Lowest level of a polyomino of 19 squares with hard, attractive and free walls

· · A · · ·
· · B C · ·
D E F G H ·
I J K L M N
O P Q R S ·

In the union of these 19 unit squares, a particle has the energy ∫|∇ψ|² + ∮αψ², so that ∂ψ/∂n + αψ = 0 on the boundary. Here α = 0 (free, or Neumann) along the right of H; α = −1 along the left of DIO and the top of C; and α = ∞ (hard, ψ = 0) on every other wall. Bound the lowest eigenvalue λ, in the continuum, and decide its sign. Also bound s = ∫ψ² over the walls with α = −1, for the normalized ground state.

Bounds are rounded outwards (lower ones down, upper ones up). Gaps and the bounds on s come from the printed numbers.

Along a straight run of squares, the energy per unit probability is at least the lowest level of an interval with the same length and end coefficients.

direction | runs | length | α at the ends | level ≥
along x | A | 1 | ∞, ∞ | 9.8696
along x | BC | 2 | ∞, ∞ | 2.4674
along x | DEFGH | 5 | −1, 0 | −1.0002
along x | IJKLMN | 6 | −1, ∞ | −1.0000
along x | OPQRS | 5 | −1, ∞ | −0.9999
along y | ABFKQ | 5 | ∞, ∞ | 0.3947
along y | CGLR | 4 | −1, ∞ | −0.9987
along y | DIO, EJP, HMS | 3 | ∞, ∞ | 1.0966
along y | N | 1 | ∞, ∞ | 9.8696

No square's two runs are cheaper than G's, so slicing gives λ ≥ −1.9989.

From above, try a piecewise bilinear ψ with these corner values:

 ·  ·  0  0  ·  ·  ·
 ·  ·  0  0  0  ·  ·
 0  0  0  1  0  0  ·
19  7  3  1  0  0  0
19  7  3  1  0  0  0
 0  0  0  0  0  0  ·

Summed over A to S, ∫|∇ψ|² = (0 + 4 + 4 + 1374 + 190 + 24 + 6 + 0 + 864 + 96 + 24 + 6 + 0 + 0 + 1374 + 190 + 34 + 4 + 0)/6 = 699 and ∫ψ² = (0 + 4 + 4 + 2172 + 316 + 66 + 12 + 0 + 6516 + 948 + 156 + 12 + 0 + 0 + 2172 + 316 + 52 + 4 + 0)/36 = 2125/6. The integral of ψ² is 1805/3 where α = −1. So λ ≤ 584/2125 ≤ 0.2749.

Hersch's method gives each shared edge its own number p, and adds p∫ψ² over that edge to the energy on one side and −p∫ψ² on the other, which changes nothing in total. Each square then separates into intervals with these Robin coefficients at their ends (α at walls), and λ is at least the lowest square's level. The table gives each interval's two coefficients and its ground state, with rounded constants and coordinates measured within the square, and adds up the exact levels, each rounded down.

square | x ends: ground state | y ends: ground state | level ≥
A | (∞, ∞): sin(πx) | (−3.139, ∞): sinh(3.13(1−y)) | 9.8696 − 9.7779 = 0.0917
B | (∞, 0.039): sin(1.60x) | (−1.613, 3.139): sinh(1.57(1−y) + 0.55) | 2.5447 − 2.4546 = 0.0901
C | (−0.039, ∞): sin(1.55(1−x)) | (−0.938, −1): cosh(1.52y − 0.72) | 2.3887 − 2.2972 = 0.0915
D | (−1, 0.98): cosh(1.00(1−x) + 2.2) | (−0.604, ∞): sin(1.05(1−y)) | −1.0063 + 1.0981 = 0.0918
E | (−0.98, 0.583): cosh(1.05(1−x) + 0.63) | (−0.565, ∞): sin(1.09(1−y)) | −1.1048 + 1.1970 = 0.0922
F | (−0.583, 0.739): sinh(0.511(1−x) + 0.85) | (−0.428, 1.613): sin(0.593(1−y) + 0.35) | −0.2615 + 0.3521 = 0.0906
G | (−0.739, 1.404): sinh(0.553(1−x) + 0.42) | (−0.229, 0.938): cos(0.631y + 0.35) | −0.3061 + 0.3976 = 0.0915
H | (−1.404, 0): cosh(1.54(1−x)) | (−0.003, ∞): sin(1.57(1−y)) | −2.3699 + 2.4613 = 0.0914
I | (−1, 0.98): cosh(1.00(1−x) + 2.2) | (0.605, 0.604): cos(1.05y − 0.52) | −1.0063 + 1.0964 = 0.0901
J | (−0.98, 0.925): cosh(0.989(1−x) + 1.7) | (0.611, 0.565): cos(1.03y − 0.53) | −0.9784 + 1.0689 = 0.0905
K | (−0.925, 0.871): cosh(0.935(1−x) + 1.7) | (0.632, 0.428): cos(0.982y − 0.57) | −0.8746 + 0.9652 = 0.0906
L | (−0.871, 0.996): sinh(0.845(1−x) + 1.3) | (0.678, 0.229): cos(0.897y − 0.65) | −0.7141 + 0.8048 = 0.0907
M | (−0.996, 3.139): sinh(0.763(1−x) + 0.25) | (0.875, 0.003): cos(0.821y − 0.82) | −0.5826 + 0.6739 = 0.0913
N | (−3.139, ∞): sinh(3.13(1−x)) | (∞, ∞): sin(πy) | −9.7779 + 9.8696 = 0.0917
O | (−1, 0.99): cosh(1.00(1−x) + 2.6) | (∞, −0.605): sin(1.05y) | −1.0032 + 1.0955 = 0.0923
P | (−0.99, 0.962): cosh(0.995(1−x) + 2.0) | (∞, −0.611): sin(1.04y) | −0.9891 + 1.0802 = 0.0911
Q | (−0.962, 0.931): cosh(0.967(1−x) + 2.0) | (∞, −0.632): sin(1.01y) | −0.9358 + 1.0261 = 0.0903
R | (−0.931, 1.09): sinh(0.903(1−x) + 1.2) | (∞, −0.678): sin(0.952y) | −0.8148 + 0.9060 = 0.0912
S | (−1.09, ∞): sinh(0.524(1−x)) | (∞, −0.875): sin(0.605y) | −0.2750 + 0.3657 = 0.0907

Hence λ ≥ 0.0901, set by B and I. Subdividing tightens this. Each row below uses the optimal p on its grid for the lower bound, and Rayleigh–Ritz with piecewise biquadratic functions for the upper one. The best trial state's kinetic energy is 2.08. Graded parts grow as 1:3:5:… from both ends.

parts per side | numbers p | functions | lower | upper | gap/kinetic energy | time
1 | 27 | 62 | 0.0909 | 0.0969 | 0.29% | 9 ms
2 equal | 130 | 278 | 0.0923 | 0.0939 | 0.077% | 20 ms
4 graded | 564 | 1166 | 0.09307 | 0.09356 | 0.024% | 70 ms
8 graded | 2344 | 4766 | 0.09333 | 0.09349 | 0.0077% | 0.2 s
16 graded | 9552 | 19262 | 0.093426 | 0.093472 | 0.0022% | 1.2 s

The attraction is too weak to pull λ below zero, which the printed certificate is the first to prove.

If α = −1 is changed to β, the old ground state shows that the new level is at most 0.093472 + (β + 1)s.

β | lower | upper | hence
−1.5 | −1.1537 | −1.1536 | s ≤ 2.50
−1.1 | −0.11540 | −0.11535 | s ≤ 2.09
−0.9 | 0.28153 | 0.28165 | s ≥ 1.88
−0.5 | 0.82230 | 0.82310 | s ≥ 1.45

The best biquadratic trial state has s = 1.99, with 100.0% along the left of DIO and <0.1% along the top of C.